12 to 33 fermions held together by a Gaussian well

N identical fermions move in the three-dimensional continuum at zero total momentum, with H = Σpᵢ²/2m + Σv(rᵢⱼ) over all pairs and v(r) = −4 exp(−r²). Units are ħ = m = 1. They have three spin states. Bound the bottom E of the spectrum when these hold 4 + 4 + 4, 6 + 6 + 5 or 11 + 11 + 11 particles.

Bounds are rounded outwards (lower ones down, upper ones up), with each boson energy in the summary rounded up. Gaps come from the printed numbers.

Pairs. At zero total momentum H is the sum over pairs of ap² + v with a = 2/N (Hall–Post), so an even pair is above that operator's lowest even level, and an odd pair above its lowest odd one (0 if there is none). Even pairs outnumber odd ones by at most Σ(column − row) over the Young diagram whose columns are the spin populations.
Stars. H is also half the sum, over each choice of a central particle, of the others moving independently around it in ap² + v with a = 1/(N − 1) (Lévy-Leblond). They must fill its levels by Pauli's rule. Let Fₙ be the sum of the lowest n states; labels such as 1p count the levels within a partial wave. A spin state with n particles then contributes [(N − n)Fₙ + nFₙ₋₁]/2.
Upper bounds come from determinants of oscillator orbitals, the lowest being exp(−r²/2s), filled in the order x, y, z, xx, xy, xz, yy, …. With Q quanta, their internal kinetic energy is (Q + (3/2)(N − 1))/2s, and their potential energy is a sum of Talmi integrals Iₖ, the means of v in the densities r²ᵏ exp(−r²/2s). As v is concave in r², any tangent α + λr² lies above it, and that solvable problem bounds E from the same side (envelope theory).

N = 4 + 4 + 4. At a = 1/6 the even and odd levels are at least −1.879 and −0.727. The diagram gives −6, so at least 36 of the 66 pairs are odd, and E ≥ 30 × (−1.879) + 36 × (−0.727) ≥ −82.6. At a = 1/11 the lowest states are at or above −2.368 (1s) and −1.412 (1p ×3), so E ≥ 12 F₄ + 6 F₃ = 12 × (−6.604) + 6 × (−5.192) ≥ −110.4. The determinant has Q = 9 and ⟨H⟩ = 12.75/s + (93/4)I₀ + (63/2)I₁ + (45/4)I₂. At s = 0.169, I₀, I₁, … ≈ −2.584, −1.932, −1.444, so ⟨H⟩ ≈ 75.44 − 137.18 and E ≤ −61.7. The tangent at r = 0.811 has α ≈ −3.435 and λ ≈ 2.072, so E ≤ 66α + 25.5√(24λ) ≤ −46.8.

N = 6 + 6 + 5. At a = 2/17 the even and odd levels are at least −2.172 and −1.129. The diagram gives −24, so at least 80 of the 136 pairs are odd, and E ≥ 56 × (−2.172) + 80 × (−1.129) ≥ −212.0. At a = 1/16 the lowest states are at or above −2.621 (1s), −1.789 (1p ×3), −1.136 (2s) and −1.038 (1d ×5), so E ≥ 11 F₆ + 12 F₅ + 2.5 F₄ = 11 × (−10.162) + 12 × (−9.124) + 2.5 × (−7.988) ≥ −241.3. The determinant has Q = 19 and ⟨H⟩ = 21.5/s + (2447/64)I₀ + (1033/16)I₁ + (321/32)I₂ + (253/16)I₃ + (471/64)I₄. At s = 0.14, I₀, I₁, … ≈ −2.762, −2.158, −1.686, −1.317, −1.029, so ⟨H⟩ ≈ 153.6 − 290.2 and E ≤ −136.6. The tangent at r = 0.795 has α ≈ −3.4698 and λ ≈ 2.1261, so E ≤ 136α + 43√(34λ) ≤ −106.2.

N = 11 + 11 + 11. At a = 2/33 the even and odd levels are at least −2.640 and −1.819. The diagram gives −132, so at least 330 of the 528 pairs are odd, and E ≥ 198 × (−2.640) + 330 × (−1.819) ≥ −1123. At a = 1/32 the lowest states are at or above −3.000 (1s), −2.375 (1p ×3), −1.835 (2s), −1.786 (1d ×5) and −1.319 (2p ×3), so E ≥ 33 F₁₁ + 16.5 F₁₀ = 33 × (−22.209) + 16.5 × (−20.890) ≥ −1078. The determinant has Q = 54 and ⟨H⟩ = 51/s + ⟨V⟩. At s = 0.0909, ⟨H⟩ ≈ 561.1 − 1276.0 and E ≤ −714. The tangent at r = 0.71 has α ≈ −3.634 and λ ≈ 2.416, so E ≤ 528α + 102√(66λ) ≤ −630.

Summary. The first bound puts every pair in the even level. The gap is between the best lower bound and the upper one, relative to the size of the lower bound.
N | no Pauli rule | parity | stars | upper bound | gap
4 + 4 + 4 | −124.1 | −82.6 | −110.4 | −61.7 | 25% (parity)
6 + 6 + 5 | −295.4 | −212.0 | −241.3 | −136.6 | 36% (parity)
11 + 11 + 11 | −1394 | −1123 | −1078 | −714 | 34% (stars)
Subtracting the energy of a Gaussian state of as many bosons proves that antisymmetry costs at least −82.6 + 123.3 = 40.7 for N = 12, −212.0 + 294.6 = 82.6 for N = 17 and −1078 + 1392 = 314 for N = 33.